Adding strictly correlated electrons to 5 sites of a simple cubic lattice

A finite lattice model has any number of electrons, at most one per site. The sites are A (0,0,0), B (1,0,0), C (2,0,0), D (0,1,0), E (1,1,0). The screened pair energy 100 exp(−r/5)/r is rounded to w = 82, 53, 34, 29 at squared distances r² = 1, 2, 4, 5. For 0 ≤ x ≤ 1 the mean occupations are ρ = A x, B 0.7, C 0.9, D x, E 0.6. A plan is a mixture of configurations (lists of occupied sites) with these means, and V(x) is the least mean repulsion of any plan.

The pair energies are
   B  C  D  E
A 82 34 82 53
B    82 53 82
C       29 53
D          82

Lower bounds. For a potential u on the sites, let c be the least of repulsion minus summed u over the 32 configurations. Averaging over a plan gives V(x) ≥ c + Σ u_i ρ_i(x), a line of slope u_A + u_D. Each u below is optimal at the stated x, and a configuration that attains c is in brackets.
1. At x = 0, u = (87, 164, 135, 82, 135) has c = 140 − 357 = −217 (ACE) and Σuρ = 317.3 + 169x, so V ≥ 100.3 + 169x.
2. At x = 1, u = (251, 299, 198, 246, 270) has c = 632 − 1264 = −632 (ABCDE) and Σuρ = 549.5 + 497x, so V ≥ −82.5 + 497x.
3. Lines 1 and 2 cross at x ≈ 0.56, where u = (198, 246, 169, 193, 217) has c = 362 − 806 = −444 (ABCD) and Σuρ = 454.5 + 391x, so V ≥ 10.5 + 391x.
4. Lines 1 and 3 cross at x ≈ 0.40, where u = (169, 246, 169, 164, 217) has c = 386 − 801 = −415 (ABCE) and Σuρ = 454.5 + 333x, so V ≥ 39.5 + 333x.
5. Lines 2 and 3 cross at x ≈ 0.88, where u = (222, 270, 169, 217, 241) has c = 362 − 878 = −516 (ABCD) and Σuρ = 485.7 + 439x, so V ≥ −30.3 + 439x.
6. Lines 1 and 4 cross at x ≈ 0.37, where u = (135, 212, 135, 101, 154) has c = 198 − 482 = −284 (ABC) and Σuρ = 362.3 + 236x, so V ≥ 78.3 + 236x.
7. Lines 1 and 6 cross at x ≈ 0.33, where u = (116, 193, 135, 82, 135) has c = 198 − 444 = −246 (ABC) and Σuρ = 337.6 + 198x, so V ≥ 91.6 + 198x.

Upper bounds. At both ends, and wherever the highest line changes, a plan attains it:
x = 0: 0.4 BC + 0.3 CE + 0.2 BCE + 0.1 BE costs 0.4·82 + 0.3·53 + 0.2·217 + 0.1·82 = 100.3.
Lines 1 and 7, x = 8.7/29 = 0.3: 0.3 ACE + 0.3 BCD + 0.2 BCE + 0.1 BC + 0.1 BE costs 0.3·140 + 0.3·164 + 0.2·217 + 0.1·82 + 0.1·82 = 151.
Lines 7 and 6, x = 13.3/38 = 0.35: 0.35 BCD + 0.3 ACE + 0.2 BCE + 0.1 BE + 0.05 ABC costs 0.35·164 + 0.3·140 + 0.2·217 + 0.1·82 + 0.05·198 = 160.9.
Lines 6 and 4, x = 38.8/97 = 0.4: 0.4 BCD + 0.3 ACE + 0.2 BCE + 0.1 ABE costs 0.4·164 + 0.3·140 + 0.2·217 + 0.1·217 = 172.7.
Lines 4 and 3, x = 29/58 = 0.5: 0.4 BCD + 0.3 ACE + 0.1 ABCE + 0.1 ABE + 0.1 BCDE costs 0.4·164 + 0.3·140 + 0.1·386 + 0.1·217 + 0.1·381 = 206.
Lines 3 and 5, x = 40.8/48 = 0.85: 0.4 ABCD + 0.3 ACDE + 0.15 BCDE + 0.1 ABE + 0.05 ABCE costs 0.4·362 + 0.3·333 + 0.15·381 + 0.1·217 + 0.05·386 = 342.85.
Lines 5 and 2, x = 52.2/58 = 0.9: 0.4 ABCD + 0.3 ACDE + 0.1 ABCE + 0.1 ABDE + 0.1 BCDE costs 0.4·362 + 0.3·333 + 0.1·386 + 0.1·434 + 0.1·381 = 364.8.
x = 1: 0.4 ABCD + 0.3 ACDE + 0.2 ABCDE + 0.1 ABDE costs 0.4·362 + 0.3·333 + 0.2·632 + 0.1·434 = 414.5.
Mixing neighbouring plans attains it in between, so V is exact throughout. Its greatest sag below its end-to-end chord is 53.28, and relative to that the largest gap was 64% with 2 lines, 10% with 3, 5.3% with 4 or 5 and 1.5% with 6.

At a kink two potentials are optimal, so their difference stops a combination of counts n from fluctuating:
x | slope | in every optimal plan
0.3 | 169 → 198 | n(AB) = 1
0.35 | 198 → 236 | n(ABDE) = 2
0.4 | 236 → 333 | 63n(DE) + 34n(ABC) = 131
0.5 | 333 → 391 | n(AD) = 1
0.85 | 391 → 439 | n(ABDE) = 3
0.9 | 439 → 497 | n(ABCDE) = 4
For any bias b between 236 and 333, V(x) − bx is least at x = 0.4. Of the slope's overall rise of 328, the kinks where the total number is sharp carry 97 at x = 0.4 (three electrons) and 58 at x = 0.9 (four electrons).